Two-orbital bosons with pair exchange on the simple cubic lattice at filling 1/2

Each site of the infinite simple cubic lattice holds any number of bosons a and b, with n = n_a + n_b. A site has 6 neighbours.
H = −Σ_⟨ij⟩ K_ij + Σ u_i, with K_ij = a_i†a_j + b_i†b_j + h.c. and u = 10n(n − 1) − 2(a†² + b†²)(a² + b²).
Bound e, the lowest energy per site at mean density ⟨n⟩ = 1/2.

Bounds and percentage ranges are rounded outwards (lower ends down, upper ends up). Gaps and other percentages come from the printed numbers.

Anderson's bound writes H as a sum of overlapping cluster Hamiltonians h, each at least its lowest level. A chemical potential handles the density: replacing u by v = u + 1.5n shifts e by 0.75. Each h conserves N = Σ n, so small N can be diagonalized (levels at or near the minimum are rounded down, to certified floors). For the tail of large N, h is bounded by a sum of one-site floors, since ±K_ij ≤ n_i + n_j, and (a†² + b†²)(a² + b²) ≤ n² gives u ≥ −10n + 8n².
A bond has h = −K₁₂ + (1/6)(v₁ + v₂). On |b, b⟩, |a, b⟩, |a, a⟩, |b², 0⟩, |ab, 0⟩, |a², 0⟩ (symmetrized) it is [1/2, 0, 0, −2, 0, 0; 0, 1/2, 0, 0, −2, 0; 0, 0, 1/2, 0, 0, −2; −2, 0, 0, 19/6, 0, −2/3; 0, −2, 0, 0, 23/6, 0; 0, 0, −2, −2/3, 0, 19/6]. For N = 0…2 the lowest levels are 0, −0.7501, −0.736. For whole n the floor is (4/3)n² − (29/12)n ≥ 1.6n − 2.7 on each end, so h ≥ 1.6N − 5.4, which is at least −0.6 from N = 3 on. So e ≥ −0.75 + 3 × (−0.7501) ≥ −3.001.

For the star of bonds around a site, let h be 0.53u + 1.31n at the centre, plus the mean of 0.47u + 1.27n − 3K over its 6 neighbours. For N = 0…6 the lowest levels are 0, −0.581, −0.897, −1.0136, −1.0131, −0.86, −0.573, and none is below −0.080 from there to N = 12. For whole n the floor is 4.24n² − 6.99n ≥ n − 3.75 on the centre and (47/75)n² − (643/600)n ≥ n − 491/300 on each of 6 tips, so h ≥ N − 13.57, which is at least −0.57 from N = 13 on. The stars add up to H with u replaced by u + 2.58n, so e ≥ −1.29 − 1.0136 ≥ −2.304.

Trial states bound e from above. The best Gutzwiller product of one-site states that was found has probabilities P(0), P(1), … ≈ 0.529, 0.443, 0.028, <0.001, … with a condensate amplitude of 0.64. From its unrounded amplitudes, on-site energy 0.42768 and hopping −2.49365 give e ≤ −2.065. Products of clusters of 2 sites, holding 1/6 of the bonds, give −2.074. Those of 3 sites, holding 2/9 of the bonds, give −2.077.

In the table, a cluster's bonds first have equal weights within a class, each with its share of its ends. Then each u, n and bond gets its own weight. The chemical potential is optimized for every entry. Sectors up to the listed N are certified one by one, on symmetric states, which hold the lowest level by Perron–Frobenius. Gaps from the reweighted bounds to −2.077 are relative to T = 2.50, the size of the hopping energy in the cluster product.
clusters | sites | N ≤ | states in the largest sector | e ≥ (equal) | e ≥ (reweighted) | gap | seconds
bonds | 2 | 18 | 670 | −3.001 | −3.001 | 37% | 0.2
pairs of adjacent bonds | 3 | 5 | 136 | −2.584 | −2.583 | 20% | 0.1
4-rings | 4 | 6 | 269 | −2.564 | −2.564 | 19% | 0.1
two 4-rings on one bond | 6, 6 | 11 | 177480 | −2.406 | −2.387 | 12% | 140
stars | 7 | 12 | 28572 | −2.305 | −2.304 | 9.1% | 10

For the stars, leaving the weights of n or of u unoptimized gives −2.304 or −2.305. With all weights free, also making equivalent sites agree on every P(n) up to n = 4 adds nothing visible. At the reweighted optimum (−2.304) the 7-site cluster has N = 3 and 4 with weights 0.50 and 0.50, and P(n) ≈ 0.525, 0.450, 0.025, <0.001, … on a site of degree 6, against 0.528, 0.444, 0.028, <0.001, … in the cluster product. Thus −2.304 ≤ e ≤ −2.077, and the Gutzwiller bound is too high by 0.48% to 9.6% of T.

With the hopping scaled by s, using reweighted 4-rings:
s | e ≥ | Gutzwiller e ≤
1/4 | −0.572 | −0.413
1/2 | −1.203 | −0.904
3/4 | −1.872 | −1.461
5/4 | −3.271 | −2.703
3/2 | −3.988 | −3.365
2 | −5.441 | −4.732
As e is concave in s, the true hopping energy at s = 1 is at least (−5.441 + 2.077)/1 = −3.364 and at most (−2.077 + 0.572)/0.75 < −2.006.